Electrons at fillings 1/5, 2/5 and 4/7 of a Landau level that is 75% n = 1 and 25% n = 0, with Yukawa repulsion

Spin-polarized electrons on the infinite plane are confined to a Landau level that is 75% n = 1 and 25% n = 0, with ν particles per flux quantum. Lengths are in magnetic lengths ℓ, and energies in e²/ℓ. The pair potential is v(r) = exp(−1.5r)/r, with transform v̂(k) = 2π/√(k² + 2.25). The level's form factor is F = 1 − (3/8)x, with x = k². We bound ε, the least interaction energy per particle less the uniform mean field, in this projected model.

Bounds are rounded outwards: lower ones and their terms down, and upper ones (the trial states' energies) up. Gaps and percentages come from the printed numbers.

The guiding centres Rⱼ have a structure factor s = ⟨|Σⱼ exp(ik·Rⱼ)|²⟩/N ≥ 0, averaged over angles and without the mean density's peak. Write x = k² and [f] = ∫s f exp(−x/2) dx. A particle has on average aₘ = 2ν − 2(−1)ᵐ + [Lₘ] ≥ 0 partners of relative angular momentum m, with Laguerre's Lₘ(x). The statistics make aₘ = 0 for even m. Pairs of holes can't be negative in number either, so aₘ ≥ 8 − 4/ν for odd m. With U = (1 − (3/8)x)² v̂/(4π), ε = ε₀ + [U]/2, where ε₀ = −½∫U exp(−x/2) dx = −0.145504, rounded down. Since s ≥ 0, any W ≤ U has [W] ≤ [U]. A certificate is a W whose moment the constraints bound from below. Interval arithmetic proves each inequality for all x > 0.

Those are the pair constraints. For three-fermion operators O, ⟨O†O + OO†⟩ ≥ 0 gives matrix conditions on the same unknowns. T2 is for a pair with odd m and a hole with angular momentum j about it, up to some m + j. Its diagonal is aₘ/4 + [ψ] ≥ 1, where ψ = 2(i!/(i + l)!) xˡ Lᵢ⁽ˡ⁾(x)² exp(−x/2), i = min(m, j) and l = |m − j|. T1 is for three particles, up to some total angular momentum, and starts with 3a₁ + a₃ ≥ 16 − 16/(3ν).

ν = 1/5.
W = 0.1369L₀ + 0.0596L₁ + 0.0597L₂ + 0.009L₃ = 0.2652 − 0.206x + 0.0867x²/2 − 0.009x³/6 ≤ U

x | 0.5 | 1 | 1.8 | 4 | 7.6 | 10 | 15
U | 0.1990 | 0.1083 | 0.0262 | 0.0500 | 0.5452 | 1.080 | 2.575
W | 0.1729 | 0.1011 | 0.0261 | 0.0388 | 0.5450 | 1.040 | 1.866

So [W] = 0.256 − 0.5304ν + 0.0596a₁ + 0.009a₃, and ε ≥ −0.145504 + 0.074960 = −0.070544.

ν = 2/5.
W = 0.1138L₀ + 0.0455L₁ + 0.0537L₂ + 0.0071L₃ = 0.2201 − 0.1742x + 0.075x²/2 − 0.0071x³/6 ≤ U

x | 0.5 | 1 | 2 | 2.8 | 4 | 7.2 | 10 | 15
U | 0.1990 | 0.1083 | 0.0152 | 0.0006 | 0.0500 | 0.4701 | 1.080 | 2.575
W | 0.1422 | 0.0822 | 0.0122 | 0.0004 | 0.0476 | 0.4682 | 1.045 | 2.051

So [W] ≥ 0.07265 + 0.0242a₁ + 0.0071(3a₁ + a₃ − 8/3), and ε ≥ −0.14551 + 0.03632 = −0.10919.

ν = 4/7.
W = 0.1149L₀ + 0.0462L₁ + 0.0542L₂ + 0.0078L₃ = 0.2231 − 0.178x + 0.0776x²/2 − 0.0078x³/6 ≤ U

x | 0.5 | 1 | 2 | 2.9 | 4 | 6.4 | 10 | 15
U | 0.1990 | 0.1083 | 0.0152 | 0.0017 | 0.0500 | 0.3332 | 1.080 | 2.575
W | 0.1436 | 0.0826 | 0.0119 | 0.0015 | 0.0487 | 0.3324 | 1.023 | 1.896

So [W] ≥ 0.05002 + 0.0228(a₁ − 1) + 0.0078(3a₁ + a₃ − 20/3), and ε ≥ −0.14551 + 0.02501 = −0.12050.

Upper bounds come from Hartree–Fock states. Uniform occupation gives νε₀, and each density wave adds its direct energy less its exchange. Laughlin's 1/p state has aₘ = 0 for m < p, so its energy is at most the largest that the constraints then allow. Each crystal starts as named and is iterated towards self-consistency, which changes its pattern where marked. One crystal that converged poorly is left out.

State | ν = 1/5 | ν = 2/5 | ν = 4/7
uniform occupation | −0.02910 | −0.0582 | −0.0831
stripes | −0.05518 (period 4.5) | −0.0861 (period 4) | −0.1034 (period 4)
triangular Wigner crystal | −0.06319 | −0.0916 | −0.1066 (of holes)
triangular crystal of 2-particle bubbles | −0.05872 (relaxed to a honeycomb) | −0.0810 | −0.1006 (of holes)
Laughlin fluid | −0.06119 (1/5) | – | –
domains of Laughlin's 1/3 and 2/3 | – | −0.0775 | −0.0951
triangular crystal of 3-particle bubbles | – | – | −0.1031 (of holes, relaxed to another pattern)

Optimized lower bounds follow, first from the pair constraints up to a given m, and last with one group of them left out.

Constraints | ν = 1/5 | ν = 2/5 | ν = 4/7 | Time
s ≥ 0 alone | −0.14551 | −0.1456 | −0.1456 | –
m ≤ 1 | −0.14479 | −0.1456 | −0.1456 | 0.03 s
m ≤ 3 | −0.07044 | −0.1153 | −0.1258 | 0.04 s
m ≤ 5 | −0.06632 | −0.1117 | −0.1225 | 0.04 s
m ≤ 7 | −0.06595 | −0.1116 | −0.1224 | 0.06 s
m ≤ 11 | −0.06594 | −0.1106 | −0.1219 | 0.09 s
m ≤ 15 | −0.06590 | −0.1106 | −0.1218 | 0.1 s
m ≤ 19 | −0.06587 | −0.1106 | −0.1218 | 0.1 s
pairs and T1 to 15 | −0.06587 | −0.1079 | −0.1195 | 0.2 s
pairs and T2 to 4 | −0.06587 | −0.1106 | −0.1215 | 0.1 s
pairs and T2 to 10 | −0.06581 | −0.1043 | −0.1161 | 0.6 s
pairs and T1 to 15 and T2 to 16 | −0.06563 | −0.1038 | −0.1157 | 1.2 s
m ≤ 19 without the statistics' zeros | −0.06590 | −0.1150 | −0.1242 | –
m ≤ 19 without aₘ ≥ 0 | −0.10432 | −0.1147 | −0.1218 | –
m ≤ 19 without hole pairs | – | – | −0.1234 | –

With gaps relative to the best trial state's gain over uniform occupation:
At ν = 1/5, −0.06563 ≤ ε ≤ −0.06319 (7.2%); T1 and T2 close 9.0% of the gap that pairs leave.
At ν = 2/5, −0.1038 ≤ ε ≤ −0.0916 (37%); T1 and T2 close 36% of the gap that pairs leave.
At ν = 4/7, −0.1157 ≤ ε ≤ −0.1066 (39%); T1 and T2 close 40% of the gap that pairs leave.

The first amplitudes at the relaxations' optima are uncertified, and 0 means under 0.0005.

m | 1 | 3 | 5 | 7
pseudopotential Vₘ | 0.0737 | 0.0166 | 0.00264 | 0.000647
ν = 1/5: aₘ with pair constraints | 0 | 0 | 0 | 0.83
with T1 and T2 | 0 | 0 | 0 | 2.34
in the best trial state | 0.01 | 0.17 | 0.71 | 1.38
ν = 2/5: aₘ with pair constraints | 0 | 2.04 | 4.34 | 0.06
with T1 and T2 | 0.09 | 2.77 | 2.03 | 0.97
in the best trial state | 0.58 | 2.01 | 2.11 | 1.28
ν = 4/7: aₘ with pair constraints | 1.00 | 3.17 | 3.74 | 1.00
with T1 and T2 | 1.21 | 3.12 | 2.60 | 1.85
in the best trial state | 1.56 | 2.66 | 2.56 | 1.95